Weighted clusters for the spin-1/2 Heisenberg model in a field on the simplex-decorated CdSO₄ net, J = (1, 1, 1, 1, 1), h = 1.5

Spins 1/2 sit on the infinite CdSO₄ net with every site replaced by a fully connected group of sites, one for each of its bonds. Its 3D cell has eight sites (A1 to A4, B1 to B4), and A2(1,0,0) is A2 shifted by (1,0,0) cells. Each cell's 16 bonds form five symmetry classes:
class 1, J₁ = 1: A1–B1, A1–B2, A2–B1, A2–B2, A3–B3, A3–B4, A4–B3, A4–B4 (making squares)
class 2, J₂ = 1: A1–A2, A3–A4 (making dimers)
class 3, J₃ = 1: B1–B2, B3–B4 (making dimers)
class 4, J₄ = 1: A1–A2(1,0,0), A3–A4(0,−1,0) (making dimers)
class 5, J₅ = 1: B1–B3, B2–B4(0,0,1) (making dimers)
H = Σ J Sᵢ·Sⱼ − h Σ Sᶻᵢ counts each bond once, with h = 1.5 and ħ = 1. Bound the ground-state energy per site, e.

Bounds are rounded outwards (lower ones down, upper ones up), and a tiny safety margin can shift even round values. Gaps and percentages come from the printed numbers.

Let c₁, c₂, c₃, c₄, c₅ be the means of ⟨S·S⟩ over each class and m(A), m(B) those of ⟨Sᶻ⟩ over each letter's sites. Then e = c₁ + 0.25 c₂ + 0.25 c₃ + 0.25 c₄ + 0.25 c₅ − 0.75 m(A) − 0.75 m(B). Let each bond take the field 0.375 |J| from an A site and 0.375 |J| from a B site. One bond splits by its total Sᶻ, with levels −0.75, 0.25, −0.125, 0.625. Term by term, e ≥ −2 × 0.75 = −1.5000.

Any state bounds e from above. These repeat a unit along the given cell vectors, perhaps with commuting or disjoint gates on top, so that interval arithmetic can evaluate them on the infinite lattice.
optimized unit | repeated by | e ≤
eight unentangled spins | (1,0,0) (0,1,0) (0,0,1) | −0.4375 + 10⁻⁶
eight spins with 16 commuting gates exp(−iθSᶻSᶻ), one a bond, in local axes | (1,0,0) (0,1,0) (0,0,1) | −0.5336
one 16-site cluster | (1,1,0) (1,−1,0) (0,0,1) | −0.5393
one 16-site cluster joined by four 4-site gates | (1,1,0) (1,−1,0) (0,0,1) | −0.5671

For Anderson's cluster bound, spread one cell's total couplings, 8 for c₁, 2 for c₂, 2 for c₃, 2 for c₄, 2 for c₅, −6 for m(A) and −6 for m(B), over the matching terms in a cluster, to make an operator W. Averaged over its symmetry copies, ⟨W⟩ = 8e in the ground state, so e ≥ λ/8 for its lowest eigenvalue λ. The weights can be tuned, and other terms added with weights that cancel over equivalent places, since neither changes that average. These are five of 38 clusters tried with tuned weights, each the best trade-off of bound and simplicity in its size range, except IV, picked as a weaker contrast:
I, a tetrahedron with its four neighbours: A1, A2, B1, B2, A1(−1,0,0), A2(1,0,0), B3, B4(0,0,1)
II, a tetrahedron with its four neighbours and two further sites: A1, A2, B1, B2, A1(−1,0,0), A2(1,0,0), B3, B4(0,0,1), A1(1,0,0), A2(−1,0,0)
III, a tetrahedron with its four neighbours and four further sites: A1, A2, B1, B2, A1(−1,0,0), A2(1,0,0), B3, B4(0,0,1), A3, A4, A3(0,0,1), A4(0,0,1)
IV, a class-5 bond with its six neighbours and four further sites: B1, B3, B2, B4, A1, A2, A3, A4, A1(−1,0,0), A2(1,0,0), A3(0,1,0), A4(0,−1,0)
V, a class-4 bond with its six neighbours and six further sites: A1, A2(1,0,0), A2, A1(1,0,0), A1(−1,0,0), A2(2,0,0), B1, B2, B1(1,0,0), B2(1,0,0), B3, B3(1,0,0), B4(0,0,1), B4(1,0,1)

The table has certified lower bounds on e, with the number of free weights in brackets. The gap is from a row's best bound to the best trial state's energy, relative to that energy's magnitude, 0.5671.
cluster | sites | bonds by class | equal weights | tuned weights | added pair terms | added three-site terms | gap | seconds
I | 8 | 4+1+1+2+2 | −0.7791 | −0.6063 (2) | none free | none free | 6.9% | 1
II | 10 | 4+3+1+2+2 | −0.8526 | −0.6063 (4) | −0.6062 (8) | −0.6062 (16) | 6.9% | 2
III | 12 | 8+3+1+2+2 | −0.7264 | −0.6063 (5) | −0.6060 (11) | −0.6054 (28) | 6.8% | 7
IV | 12 | 8+2+2+4+1 | −0.7759 | −0.6127 (3) | −0.6101 (7) | −0.6076 (23) | 7.1% | 5
V | 14 | 8+2+2+3+4 | −0.7382 | −0.6007 (5) | −0.6003 (17) | not run | 5.9% | 13
On V, tuned weights close 80% of the gap from −0.7382 and added pair terms 0.23%. The 10 sites of II beat the 12 of IV by 0.0014.

Number the sites of I from 1 to 8. Each row's terms share its weight evenly.
for | terms | equal weight | mean in a ground state of that W | tuned weight
c₁ | 1–3, 1–4, 2–3, 2–4 | 8 | −0.233 | 8
c₂ | 1–2 | 2 | −0.233 | 2
c₃ | 3–4 | 2 | −0.233 | 2
c₄ | 1–6, 2–5 | 2 | −0.109 | 2
c₅ | 3–7, 4–8 | 2 | −0.109 | 2
m(A) | 1, 2 | −3 | 0.025 | −4.88
m(A) | 5, 6 | −3 | 0.475 | −1.12
m(B) | 3, 4 | −3 | 0.025 | −4.88
m(B) | 7, 8 | −3 | 0.475 | −1.12
Equal weights let m(B) be 0.025 on site 3 but 0.475 on the equivalent site 7. Tuning gives these two terms the weights −2.4 and −0.56, and both means become 0.149 in a mixture of the tuned W's lowest states. For total Sᶻ = 0, 1, 2, 3, 4, W's lowest levels are −4.8482, −4.8389, −4.8516, −4.1720, −2.0000, and no other sector goes below the least of them. With these rounded weights, interval Cholesky factorization proves W ≥ −4.8517, so e ≥ −0.6065. The table's −0.6063 comes from a separate certificate, with the weights tuned to seven decimals.

The best lower bound is the table's entry for V with added pair terms, whose certificate isn't printed. So −0.6003 ≤ e ≤ −0.5671, which is 0.1296 to 0.1628 below the unentangled state's −0.4375. Diagonalizing 16 sites with periods (1,1,0) (1,−1,0) (0,0,1) gives an uncertified −0.5853.
uncertified mean | optimum of cluster V | best trial state | difference × coefficient in e
c₁ | −0.1938 | −0.0489 | 0.1449
c₂ | 0.0322 | −0.2157 | −0.0620
c₃ | −0.0024 | −0.2111 | −0.0522
c₄ | −0.2793 | −0.3321 | −0.0132
c₅ | −0.4246 | −0.3255 | 0.0248
m(A) | 0.1907 | 0.1633 | 0.0206
m(B) | 0.1265 | 0.1662 | −0.0298
The last column adds up to 0.0331, which differs from cluster V's gap of 0.0332 owing to rounding.

Retuning cluster I, without added terms, at other values of h gives these bounds, beside some of its uncertified means:
h | e ≥ | m(A) | m(B)
0 | −0.5350 | 0.00 | 0.00
0.5 | −0.5350 | 0.00 | 0.00
1 | −0.5524 | 0.07 | 0.07
2 | −0.7031 | 0.23 | 0.23
2.5 | −0.8285 | 0.28 | 0.28
3.5 | −1.2501 | 0.50 | 0.50
Used as a trial state at another h, the original ground state has energy e + (−0.5 m(A) − 0.5 m(B))(h − 1.5), which can't be below that row's bound. Since e ≤ −0.5671, h = 2.5 gives 0.5 m(A) + 0.5 m(B) ≤ (−0.8285 + 0.5671)/(−1) ≤ 0.262 and h = 0.5 gives 0.5 m(A) + 0.5 m(B) ≥ (−0.5350 + 0.5671)/1 ≥ 0.032.